Band minimum with Raman-type spin–orbit coupling, in a rectangular lattice with plane group pm

A spin-½ particle in the infinite plane has H = p² + 0.8 p₁σy + 0.2 σz + V, where p₁ and p₂ are the components of −i∇ along ∇x and across it (on the side of ∇y), and

V = −0.4 C₁ + 0.4 C₂ − 0.8 C₃
C₁ = cos y
C₂ = sin y
C₃ = cos x sin y

The coordinates are the phases bᵢ·r of the cell's reciprocal basis, so ∇² = ∂x² + 1.5∂y², with energies in units of ħ²b₁²/2m. Reciprocal vectors G = (h, j) have integer entries, and |G|² = h² + 1.5j². Bound its least energy E₁ over all Bloch vectors. Γ is the point k = 0.

Bounds are rounded outwards (lower ones down, upper ones up), and squared distances are rounded up. Percentages come from the printed numbers.

Term by term V ≥ −(0.4×1 + 0.4×1 + 0.8×1) = −1.6, and subdividing the cell proves V ≥ v = −1.27. First bound E₀, the least energy of p² + V, whose eigenfunction is positive and so fully symmetric.

function | t = p² | mean square
f₁ = 1 | 0 | 1
f₂ = cos x | 1 | 1/2
f₃ = cos y | 1.5 | 1/2
f₄ = sin y | 1.5 | 1/2
f₅ = cos x sin y | 2.5 | 1/4
f₆ = cos 2x | 4 | 1/2
f₇ = cos 2y | 6 | 1/2
f₈ = cos x cos 2y | 7 | 1/4
f₉ = cos x sin 2y | 7 | 1/4
f₁₀ = cos 2x cos 2y | 10 | 1/4

C₁f₁ = f₃
C₂f₁ = f₄
C₃f₁ = f₅
Vf₁ = −0.4 f₃ + 0.4 f₄ − 0.8 f₅
C₁f₅ = (1/2) f₉
C₂f₅ = (1/2) f₂ − (1/2) f₈
C₃f₅ = (1/4) f₁ + (1/4) f₆ − (1/4) f₇ − (1/4) f₁₀
Vf₅ = −0.2 f₁ + 0.2 f₂ − 0.2 f₆ + 0.2 f₇ − 0.2 f₈ − 0.2 f₉ + 0.2 f₁₀

Orthogonal to f₁ and f₅, p² + V ≥ t + v ≥ 1 − 1.27 = −0.27. So E = −0.358 is a lower bound if the Schur complement of p² + V − E on f₁ and f₅ is nonnegative. Each other function lowers that by at most the product of its couplings over t + v − E, which leaves [[a, b], [b, c]], with
a = 0.358 − 0.16/0.588 ≥ 0.0858
c = 0.7145 − 0.02/0.088 − 0.02/3.088 − 0.02/5.088 − 0.02/6.088 − 0.01/9.088 ≥ 0.4724
b = −0.2
As a > 0 and ac ≥ b², E₀ ≥ −0.358. From above, f₁ + u f₅ has energy (−0.4 u + 0.625 u²)/(1 + 0.25 u²), and u = 0.31 gives E₀ ≤ −0.062. More functions give −0.1718 ≤ E₀ ≤ −0.1717.

Without V the least energy is min [p² − √(0.64 p² + 0.04)] = −0.2225, so E₁ ≥ −1.493. Multiplying the minimizing spinor plane wave by that eigenfunction gives E₁ ≤ E₀ − 0.2225 ≤ −0.394. Completing squares, H = (p₁ + 0.4σy)² + p₂² − 0.16 + 0.2σz + V. A gauge field, even a matrix one, can't bring the kinetic energy below that of the spinor's modulus, so this diamagnetic inequality gives E₁ ≥ E₀ − 0.16 − 0.2 ≥ −0.532. Or give a share s of p² to the spin terms and the rest to V, and add the two parts' least energies. These rows include the best of s = 0.1, 0.2, …, 0.9:

s | spin part ≥ | lattice part ≥ | E₁ ≥
0.3 | −0.553 | −0.245 | −0.798
0.5 | −0.352 | −0.335 | −0.687
0.7 | −0.273 | −0.494 | −0.767

V's symmetries, with the spin turned to match and time reversed for each reflection, leave 1/2 of the zone, a quadrilateral with corners X = (1/2, 0), X′ = (−1/2, 0), S = (1/2, 1/2) and S′ = (−1/2, 1/2). Keep 82 spinor waves, and use H ≥ p² − 0.8 |p| − 1.47 on the rest, with |p| ≥ |G| − max |k|, in a Schur complement at energy 0.7, to get a lower matrix. Cut the domain into cells, and let μ be the lower matrix's least eigenvalue at k, which is at most the lowest band there. For any point c, μ − |k − c|² is concave in k, so its least value at the corners bounds the whole cell. With rounded entries, eight triangles give E₁ ≥ −0.469:

corners | μ there | c | squared distance to c | least difference
(0, 0), X′, (0, 1/4) | −0.390, −0.411, −0.336 | (−0.27, 0.05) | 0.077, 0.057, 0.133 | −0.469
(0, 1/4), X′, (−1/2, 1/4) | −0.336, −0.411, −0.358 | (−0.3, 0.1) | 0.124, 0.055, 0.074 | −0.466
(0, 1/4), (−1/2, 1/4), S′ | −0.336, −0.358, −0.287 | (−0.27, 0.28) | 0.075, 0.055, 0.126 | −0.413
(0, 1/4), (0, 1/2), S′ | −0.336, −0.264, −0.287 | (−0.21, 0.36) | 0.063, 0.074, 0.114 | −0.401
(0, 1/4), S, (0, 1/2) | −0.336, −0.287, −0.264 | (0.21, 0.36) | 0.063, 0.114, 0.074 | −0.401
X, (0, 0), (0, 1/4) | −0.411, −0.390, −0.336 | (0.27, 0.05) | 0.057, 0.077, 0.133 | −0.469
X, (1/2, 1/4), (0, 1/4) | −0.411, −0.358, −0.336 | (0.3, 0.1) | 0.055, 0.074, 0.124 | −0.466
(1/2, 1/4), S, (0, 1/4) | −0.358, −0.287, −0.336 | (0.27, 0.28) | 0.055, 0.126, 0.075 | −0.413

Ritz's value at (−3/8, 0), found by the bisection below, gives E₁ ≤ −0.411706. The slack is the distance to the best upper bound, as a share of E₀ − E₁ ≈ 0.240. Now bisect the worst cell repeatedly, each half keeping its parent's bound if that is better. Here the corner values and distances aren't rounded.

method | E₁ ≥ | slack | time
diamagnetic | −0.532 | 50% | –
sharing, s = 0.5 | −0.687 | 115% | –
two triangles | −0.703 | 121% | 16 ms
eight triangles | −0.468 | 23% | 84 ms
30 triangles | −0.4147 | 1.2% | 0.3 s
120 triangles | −0.411715 | 0.0038% | 1.4 s

So −0.411715 ≤ E₁ ≤ −0.411706. At Γ the band is at least −0.390, so the minimum isn't there. The spin terms gain between 1.07 and 1.08 times what they do without V. At other couplings:

spin–orbit terms times | E₀ − E₁ | without V | a near-best k
0.5 | [0.203, 0.204] | 0.200 | (0, 0)
1 | [0.239, 0.241] | 0.223 | (−0.38, 0)
1.5 | [0.413, 0.414] | 0.388 | (−0.50, 0)